A lower bound from overlapping impurity models for a cube in the Hubbard model

The eight sites have one orbital each, and the 12 bonds are 1–2–3–4, 5–6–7–8, 1–4, 1–5, 2–6, 3–7, 4–8 and 5–8. The Hamiltonian is H = −t Σ hᵢⱼ + U Σ nᵢ↑nᵢ↓, where hᵢⱼ = Σσ (c†ᵢσ cⱼσ + h.c.) hops along a bond. Here t = 1 and U = 1, so energies are in units of t.

We bound E₀, the lowest energy of this finite lattice model with four electrons, by writing H as small impurity models plus free electrons.

Bounds are rounded outwards (lower ones down, upper ones up, after a tiny safety margin that can shift even round values). Gaps and their percentages come from the printed numbers.

The one-electron levels are ±3 and ±1 (three times), so four free electrons leave an open shell, with two in the three orbitals at −1. The best determinant found, which breaks spin symmetry with |n↑ − n↓| up to 0.27, gives −7.6333 and a Lanczos vector of spin 0 over 784 determinants gives E₀ ≤ −7.6759. The difference, 0.0426, serves as the correlation energy.

Let P be the spin-summed density matrix of free electrons at a temperature τ. For τ = 2, the best of seven tried for single sites, the chemical potential is −2.54 and the occupations, each rounded from its full value, are 1.11, 0.63 (×3), 0.29 (×3) and 0.12. In P, site i is tied to just one other orbital, its bath fᵢ ∝ Σ Pᵢⱼcⱼ over j ≠ i. Since n↑n↓ = 0.5(n − 1)² + 0.5(n − 1), we take from H, for each site, the two-orbital piece 0.5(nᵢ − 1)² − vΣσ(c†ᵢσfᵢσ + h.c.) + a(nᵢ − 1) + b(Σσ f†ᵢσfᵢσ − 1), with fᵢ normalized. What remains has no interaction, and the lowest energies of all the parts add up to a lower bound, although the fᵢ overlap. A piece's lowest energy is taken over all electron numbers. Below, fᵢ is row i of 100P, rounded and without its smallest entries, for the first of the equivalent sites; v, a and b are tuned; and the slack is the piece's mean in the symmetry-averaged trial state less its bound.

sites | fᵢ ∝ | v | a | b | energy ≥ | slack
1, 2, 3, 4, 5, 6, 7, 8 | 17c₂ + 17c₄ + 17c₅ + 4c₃ + 4c₆ + 4c₈ | 0 | 0.5 | 0 | −0.0001 | 0.035

The 8 pieces add up to at least −0.0008. H's one-body matrix less theirs has eigenvalues e = −3.500, −1.500 (three times), 0.500 (three times) and 2.500, and the remainder is Σ e(n − 1) over those orbitals, plus (U/2)(4 − 8) = −2. With 4 electrons Σ e(n − 1) is at least −6.001, so E₀ ≥ −2 − 6.001 − 0.0008 = −8.0018. The 8 pieces' slacks add up to 0.280, which is 86% of the 0.3259 between this and the upper bound.

With P unrounded, τ sets how far the baths reach. A piece can also be a bond with its baths (orthogonalized to it and each other), any one-body terms and tuned shares of U. Each bound is found and verified in about 0.04 s for sites and 0.1 s for bonds, and gaps are shares of the correlation energy.

τ | neighbours' share of Σ Pᵢⱼ², i ≠ j | E₀ ≥ from 8 sites | gap | E₀ ≥ from 12 bonds | gap
0.1 | 80% | −8.0005 | 762% | −7.9033 | 534%
0.2 | 80% | −8.0005 | 762% | −7.9033 | 534%
0.3 | 80% | −8.0005 | 762% | −7.9036 | 535%
0.5 | 81% | −8.0005 | 762% | −7.9073 | 543%
0.7 | 84% | −8.0005 | 762% | −7.9135 | 558%
1 | 87% | −8.0005 | 762% | −7.9231 | 580%
2 | 95% | −8.0003 | 762% | −7.9441 | 630%

At τ = 0.1, the 24 connected triples with their baths (up to six orbitals, 3.1 s) give E₀ ≥ −7.8100, a gap of 315%. Without baths, the bounds and gaps are −8.0001 (761%) for sites, −8.0011 (763%) for bonds, −8.0006 (762%) for triples and −7.9904 (738%) for connected sets of four. At best, −7.8100 ≤ E₀ ≤ −7.6759. At other U, the best of those temperatures give:

U | best determinant | E₀ ≤ | τ | E₀ ≥ from sites | gap | τ | E₀ ≥ from bonds | gap
0.5 | −7.8145 | −7.8260 | 2 | −8.0003 | 1516% | 0.1 | −7.9489 | 1069%
2 | −7.285 | −7.431 | 2 | −8.001 | 390% | 0.1 | −7.827 | 271%
4 | −6.661 | −7.092 | 2 | −8.001 | 211% | 0.1 | −7.709 | 143%
8 | −5.999 | −6.721 | 2 | −8.001 | 177% | 0.1 | −7.575 | 118%